The saturation field of the extended Hubbard model on a chain with four-rings and four sites per cell

Spin-½ electrons move on an infinite one-dimensional lattice with sites A, B, C and D in each cell. Each cell's bonds, with the far end's cell offset in brackets, are of two types:
  α: A–C, B–D, A–C(1), B–D(1)
  β: C–D, C–D(1)
Coordination numbers are 2 for A and B, and 4 for C and D.

  H = Σ_bonds [−t T_ij + V q_i q_j] + Σ_sites (U/2) q_i²,

with T_ij = Σ_σ (c†_iσ c_jσ + h.c.) and q_i = n_i − 1. Here t = 1, V = 1.5 and U = 5. There is n = 1 electron per site. A field adds −ω times the total Sᶻ. What is the least ω = ω_c at which the state with all spins up is a ground state?

Bounds are rounded outwards (lower ones down, upper ones up), and Lanczos's values of Δ up; a tiny safety margin can shift even round values. Percentages come from the printed bounds.

A lower bound on ω_c. The polarized state cannot hop, and is an eigenstate of H with energy 0 per site. If one flipped spin changes H by Δ, a dilute gas of them wins for ω < −Δ. Apply −S⁻_A + S⁻_B + 2 S⁻_C − 2 S⁻_D, summed over the cells R with phase exp(ikR) at k = 0. Lanczos's recursion from this state has the diagonal elements 0, 3.5, 6575/1319, ≈4.8984, ≈4.9483 and squared couplings 13.6, 1319/85, ≈10.223, ≈8.8308. Numbers marked ≈ are rounded from exact fractions, which the later steps use. Two vectors give Δ = 1.75 − √(3.0625 + 13.6) ≤ −2.3319, and further ones −2.9915, −3.1239 and −3.1483.
A larger basis has every configuration, up to translation, that H reaches in a few steps from a flip within one site. With 152 of them, the lowest Δ is about −3.157 at k = 0, −3.114 at π/6, −2.985 at π/3, −2.776 at π/2, −2.499 at 2π/3, −2.172 at 5π/6 and −1.837 at π. At k = 0 the proved bounds are:
steps | configurations | ω_c is at least
1 | 16 | 2.3389
2 | 36 | 3.0018
3 | 56 | 3.1313
4 | 72 | 3.1512
6 | 104 | 3.1570
9 | 152 | 3.1574
Going on to 200 configurations adds nothing at this precision.
The flip can also fall apart. A hole at k = 0 changes H by at most −0.7360, and a distant down electron at k = 0 by at most −0.7360, so ω_c ≥ 1.472, which is no better.

An upper bound. Spread the terms of one cell of H − ωSᶻ over equivalent places in a cluster operator h, or in several (I, II, …). The whole is then a positive sum of symmetric copies of these, so if all spins up is lowest in each, it is an exact ground state. The table has the least ω for which this was proved, with each type of term's total shared equally and with the shares optimized. In equal sharing, each of several clusters counts once for every symmetric copy that it has per cell. The equivalent sites are A ~ B and C ~ D. Sites are named by position, so B1 is site B of cell 1.
row | sites | bonds | equal weights | optimized | excess over 3.1574 | seconds
(a) | C0 D0; A0 C0 | 1β; 1α | 8.516 | 6.080 | 93% | <0.1
(b) | A0 C0 D1 | 1α 1β | 6.005 | 5.017 | 59% | <0.1
(c) | A0 C0 C1 D1 | 2α 2β | 4.318 | 4.303 | 36% | <0.1
(d) | A0 B0 C0 D0 D1 | 3α 2β | 4.509 | 4.092 | 30% | 0.2
(e) | A0 A1 C1 D1 D2 | 2α 2β | 6.773 | 4.038 | 28% | 0.1
(f) | A0 B0 C0 D0 C1 D1 | 4α 3β | 4.126 | 3.767 | 19% | 0.5
(g) | A0 B0 C0 B1 C1 D1 | 4α 2β | 4.603 | 3.915 | 24% | 0.6
(h) | A0 B0 C0 D0 B1 C1 D1 | 5α 3β | 4.344 | 3.616 | 15% | 4

Row (a), with sites numbered from 1 as listed, has bonds β 12 in I and α 12 in II. At ω = 6.08, take
  h on I = −2 T_12 + 5.224(q_1² + q_2²)/2 + 3 q_1 q_2 − 6.08(Sᶻ_1 + Sᶻ_2)/2.
  h on II = −4 T_12 + 5 q_1² − 0.224 q_2² + 6 q_1 q_2 − 12.16 Sᶻ_1 − 6.08 Sᶻ_2.
All spins up has −3.04 and −9.12. With Sᶻ lower by ½, 1, 3/2, … the lowest levels exceed that by about 2.13, 0.0003, 5.17, 6.08 on I; 1.20, 0.0006, 11.92, 18.24 on II. So ω_c ≤ 6.08.

Row (b) has bonds α 12, β 23. At ω = 5.02, take
  h = −4 T_12 − 2 T_23 + 5 q_1² + 6.078 q_2² − 1.078 q_3² + 6 q_1 q_2 + 3 q_2 q_3 − 10.04 Sᶻ_1 − 6.869 Sᶻ_2 − 3.171 Sᶻ_3.
All spins up has −10.04. The levels exceed that by about 0.002, 0.004, 1.99, 5.13, 15.99, 20.08. So ω_c ≤ 5.02. The table's 5.017 has a separate certificate, not shown, with less rounded coefficients.

Row (e) has bonds α 13 23, β 34 35. At ω = 4.04, take
  h = −4(T_13 + T_23)/2 − 2(T_34 + T_35)/2 + 5(q_1² + q_2²)/2 + 4.557 q_3² + 0.443(q_4² + q_5²)/2 + 6(q_1 q_3 + q_2 q_3)/2 + 3(q_3 q_4 + q_3 q_5)/2 − 8.08(Sᶻ_1 + Sᶻ_2)/2 − 5.748 Sᶻ_3 − 2.332(Sᶻ_4 + Sᶻ_5)/2.
All spins up has −8.08. The levels exceed that by about 0.41, 0.002, 0.61, 1.13, 2.59, 3.28, 6.49, 6.97, 13.89, 16.16. So ω_c ≤ 4.04. The table's 4.038 has a separate certificate.

Row (f) has bonds α 13 15 24 26, β 34 36 56. At ω = 3.77, take
  h = −2.439(T_13 + T_26)/2 − 1.561(T_15 + T_24)/2 − 0.133(T_34 + T_56)/2 − 1.867 T_36 + 5(q_1² + q_2²)/2 + 4.887(q_3² + q_6²)/2 + 0.113(q_4² + q_5²)/2 + 4.411(q_1 q_3 + q_2 q_6)/2 + 1.589(q_1 q_5 + q_2 q_4)/2 + 3.378(q_3 q_4 + q_5 q_6)/2 − 0.378 q_3 q_6 − 7.54(Sᶻ_1 + Sᶻ_2)/2 − 6.099(Sᶻ_3 + Sᶻ_6)/2 − 1.441(Sᶻ_4 + Sᶻ_5)/2.
All spins up has −7.54. The levels exceed that by about 0.21, 0.002, 0.003, 0.18, 0.74, 0.98, 3.31, 4.19, 7.71, 9.02, 13.32, 15.08. So ω_c ≤ 3.77. The table's 3.767 has a separate certificate.

Row (h) is best, and equal weights reach only 4.126. Result: 3.1574 ≤ ω_c ≤ 3.616. So no larger complex can lie more than 0.4586 per flip below the best of the trial states. The upper bound comes from row (h), by a separate certificate that is not shown.